Frustrating spins 1 on a 7-site fragment of the face-centred cubic lattice

All 7 sites have spin s = 1. H = Σ J Sᵢ·Sⱼ over 9 bonds:
J = 1 on 1–5, 2–3, 2–4, 3–5, 3–6, 4–5, 4–7
J = x on 2–6, 2–7
As x rises from 0, bound the first point x* at which the ground state's total spin changes.

Bounds are rounded outwards (lower ones down, upper ones up), and the intercepts and slopes of the states' lines are rounded up. Percentages come from the printed bounds.

Write H = A + xB. For x ≤ 0, Lieb–Mattis applies to the sublattices {1,3,4} and {2,5,6,7}, of spins 3×1 = 3 and 4×1 = 4, so S = 1. Let E be the lowest energy with S = 1, and F that of the other 7 sectors. Certified diagonalization (<0.1 s) gives, at x = 0:
S | multiplets | energy ≥ | slope ⟨B⟩ ≤
0 | 36 | −8.645 | 0.848
1 | 91 | −9.285 | 1.878
2 | 105 | −8.701 | 1.857
3 | 84 | −7.472 | 1.838
4 | 49 | −5.216 | 1.803
The 3 sectors left out have energy ≥ −2.088.

Split B into solvable pieces, with S(…) summing spins:
  S₂·S(6,7) ≥ −1×(2 + 1) = −3
So B ≥ −3. By Weyl, F ≥ −8.701 − 3x while E's state at x = 0 gives E ≤ −9.284 + 1.878x, so x* ≥ 0.583/4.878 ≥ 0.119.

E and F are concave, so they lie above their chords and below their states' lines ⟨A⟩ + x⟨B⟩. The spin holds while one of E's lines is under F's chords, and has changed once one of F's lines is under E's chords. A coarse scan first finds the spin changed at x = 1, so start there.
x = 1: E ≥ −8.556 with line −6.901 − 1.653x, and F ≥ −8.605 (S = 0) with line −7.538 − 1.065x.
  −9.284 + 1.878x minus F's chord is −0.583 at 0 and 1.199 at 1, so x* ≥ 1×0.583/1.782 ≥ 0.32.
  −7.538 − 1.065x minus E's chord is 1.747 at 0 and −0.047 at 1, so x* ≤ 1×1.747/1.794 ≤ 0.98.
x = 0.5: E ≥ −8.382 with line −9.183 + 1.604x, and F ≥ −8.238 (S = 0) with line −8.622 + 0.771x.
  [0, 0.5] is safe: at worst, at 0.5, −8.381 < −8.238.
  −9.183 + 1.604x minus F's chord is −0.143 at 0.5 and 1.026 at 1, so x* ≥ 0.5 + 0.5×0.143/1.169 ≥ 0.56.
  −7.538 − 1.065x minus E's chord is 0.3115 at 0.5 and −0.047 at 1, so x* ≤ 0.5 + 0.5×0.3115/0.3585 ≤ 0.94.
x = 0.7: E ≥ −8.202 with line −7.976 − 0.322x, and F ≥ −8.292 (S = 0) with line −7.573 − 1.024x.
  −9.183 + 1.604x minus F's chord is −0.143 at 0.5 and 0.2318 at 0.7, so x* ≥ 0.5 + 0.2×0.143/0.3748 ≥ 0.576.
  −7.573 − 1.024x minus E's chord is 0.297 at 0.5 and −0.0878 at 0.7, so x* ≤ 0.5 + 0.2×0.297/0.3848 ≤ 0.655.
x = 0.6: E ≥ −8.243 with line −8.885 + 1.073x, and F ≥ −8.19 (S = 0) with line −7.58 − 1.015x.
  [0.5, 0.6] is safe: at worst, at 0.6, −8.241 < −8.190.
  −8.885 + 1.073x minus F's chord is −0.0512 at 0.6 and 0.1581 at 0.7, so x* ≥ 0.6 + 0.1×0.0512/0.2093 ≥ 0.624.
  −7.58 − 1.015x minus E's chord is 0.054 at 0.6 and −0.0885 at 0.7, so x* ≤ 0.6 + 0.1×0.054/0.1425 ≤ 0.638.
x = 0.645: E ≥ −8.206 with line −8.5252 + 0.4951x, and F ≥ −8.2351 (S = 0) with line −7.5773 − 1.0196x.
  −8.5252 + 0.4951x minus F's chord is −0.03814 at 0.6 and 0.0292395 at 0.645, so x* ≥ 0.6 + 0.045×0.03814/0.0673795 ≥ 0.6254.
  −7.5773 − 1.0196x minus E's chord is 0.05394 at 0.6 and −0.028942 at 0.645, so x* ≤ 0.6 + 0.045×0.05394/0.082882 ≤ 0.6293.
x = 0.627: E ≥ −8.2173 with line −8.6906 + 0.755x, and F ≥ −8.2168 (S = 0) with line −7.5784 − 1.0179x.
  [0.6, 0.627] is safe: at worst, at 0.627, −8.2172 < −8.2168.
  −8.6906 + 0.755x minus F's chord is −0.000415 at 0.627 and 0.031475 at 0.645, so x* ≥ 0.627 + 0.018×0.000415/0.03189 ≥ 0.6272.
  −7.5784 − 1.0179x minus E's chord is 0.0006767 at 0.627 and −0.0289455 at 0.645, so x* ≤ 0.627 + 0.018×0.0006767/0.0296222 ≤ 0.6275.

So 0.6272 ≤ x* ≤ 0.6275. The width is 0.048% of the lower end, and Weyl's bound reached 19% of that end. To first order in x, S = 0 would cross at (−8.645 + 9.285)/(1.878 − 0.848) ≈ 0.621. Classical spins start to cant near 0.500. Further diagonalization finds a ground state with S = 0 at x = 0.629 and 1; S = 1 at x = 1.5, 2, 3, 5 and 10.